Closed-form bounds for a C₂₂H₁₆ non-Kekulé diradical with four hexagons in the Hubbard model

The molecule is C₂₂H₁₆, with the SMILES [CH2]c1cc([CH]c2ccccc2)cc2ccc3ccccc3c12. Its 22 carbons, numbered in that order, have one π orbital each, and the 25 bonds are 1–2–…–11, 12–13–…–22, 2–22, 4–12, 6–11, 13–22 and 16–21. The Hamiltonian is H = −t Σ hᵢⱼ + U Σ nᵢ↑nᵢ↓, where hᵢⱼ = Σσ (c†ᵢσ cⱼσ + h.c.) hops along a bond. Here t = 1 and U = 12, so energies are in units of t.

We bracket E₀, the lowest energy of this finite lattice model with 22 π electrons, from the bond graph and its spectrum. Working figures are rounded, while bounds come from interval arithmetic.

Bounds are rounded outwards (lower ones down, upper ones up), and working figures to the nearest. Gaps and percentages come from the printed bounds.

The graph is bipartite, with the 12 atoms 1, 3, 5, 7, 9, 11, 12, 14, 16, 18, 20 and 22 on one sublattice and 10 on the other, so by Lieb's theorem the ground state has spin 1. Its adjacency matrix A has two zero eigenvalues, and the others are ±x, where y = x² solves y¹⁰ − 25y⁹ + 265y⁸ − … + 509 = 0. So x = 2.4843, 2.1854, 1.9940, 1.5988, 1.5498, 1.2245, 1.1660, 1, 0.9229 and 0.6383. Dropping the repulsion gives E₀ ≥ −2Σx ≥ −29.529.

Langer and Mattis's bound splits H − 66 by spin, into two copies of Tσ + 3Σsᵢ(nᵢσ − ½), where Tσ is one spin's hopping and sᵢ = 2nᵢ,−σ − 1 = ±1 is conserved. With s the diagonal matrix of those signs, each is at least −½tr√(A² + 9 − 3(As + sA)). Changing sign on one sublattice reverses only the last term, so by concavity it can be dropped:
E₀ ≥ 66 − tr√(A² + 9) ≈ 66 − 2(3.8951 + 3.7116 + 3.6022 + 3.3994 + 3.3767 + 3.2403 + 3.2186 + 3.1623 + 3.1387 + 3.0672) − 2×3 = −7.6242, and the certified bound is E₀ ≥ −7.625.

Counting closed walks avoids the eigenvalues. From tr A² = 50, Jensen's inequality gives E₀ ≥ 66 − 22√(25/11 + 9) ≥ −7.865. The graph has 25 bonds, 35 two-bond paths, 48 three-bond paths, seven three-armed stars and four 6-cycles, so tr A⁴ = 2×25 + 4×35 = 190 and tr A⁶ = 2×25 + 12×35 + 6×48 + 12×7 + 12×4 = 890. The Gauss rule with these moments of y = x² has nodes at the roots of y² − 6y + 5, 1.000 and 5.000, with weights 15.000 and 7.000. It can only overestimate √(y + 9), whose fourth derivative is negative, so E₀ ≥ −7.626, which recovers 99.6% of the 0.240 that Jensen lost.

For upper bounds, let the two spins fill the negative levels of −A with opposite staggered potentials ±Δ. At Δ = 5.8, with ω = √(x² + Δ²), each eigenvalue ±x contributes −x²/ω to the hopping energy and Δ/ω to the total staggered moment.

x | eigenvalues | ω | x²/ω | Δ/ω
2.4843 | 2 | 6.3097 | 0.9781 | 0.9192
2.1854 | 2 | 6.1981 | 0.7706 | 0.9358
1.9940 | 2 | 6.1332 | 0.6483 | 0.9457
1.5988 | 2 | 6.0163 | 0.4249 | 0.9640
1.5498 | 2 | 6.0035 | 0.4001 | 0.9661
1.2245 | 2 | 5.9278 | 0.2529 | 0.9784
1.1660 | 2 | 5.9160 | 0.2298 | 0.9804
1.0000 | 2 | 5.8856 | 0.1699 | 0.9855
0.9229 | 2 | 5.8730 | 0.1450 | 0.9876
0.6383 | 2 | 5.8350 | 0.0698 | 0.9940
0.0000 | 2 | 5.8000 | 0.0000 | 1.0000

The hopping energy is −8.1788, and the moment per atom is m = 0.96879. Each atom's double occupancy is (1 − mᵢ²)/4, and uneven moments only lower the total, so this spin-density wave's repulsion is at most 66(1 − m²) ≈ 4.0554, and E₀ ≤ −4.123. A self-consistent unrestricted determinant reaches −4.126, with |n↑ − n↓| = 0.99 (1), 0.97 (3, 5, 7, 8, 9, 10, 11, 12, 14, 15, 17, 18, 19, 20) and 0.96 (2, 4, 6, 13, 16, 21, 22) on the atoms in brackets.

A product of singlets puts the six-electron ground state on the hexagons {2, 3, 4, 12, 13, 22}, {6, 7, 8, 9, 10, 11} and {16, 17, 18, 19, 20, 21} (at most −1.3998 each) and the two-electron one on 14–15 (6 − √40 = −0.3246), and leaves one electron on each of atoms 1 and 5. The other six bonds average to zero, so E₀ ≤ −4.523.

With the product of singlets, −7.625 ≤ E₀ ≤ −4.523, a gap of 69% of that state's binding energy from separate atoms. The ground state is also a trial state at any other U′, with energy E₀ + (U′ − 12)D, where D = Σ⟨nᵢ↑nᵢ↓⟩. Langer and Mattis's bound is −12.855 at U′ = 6 and −2.784 at U′ = 35.5, so (−2.784 + 4.523)/23.5 ≤ D ≤ (−4.523 + 12.855)/6. The mean double occupancy D/22 therefore lies between 0.003 and 0.064.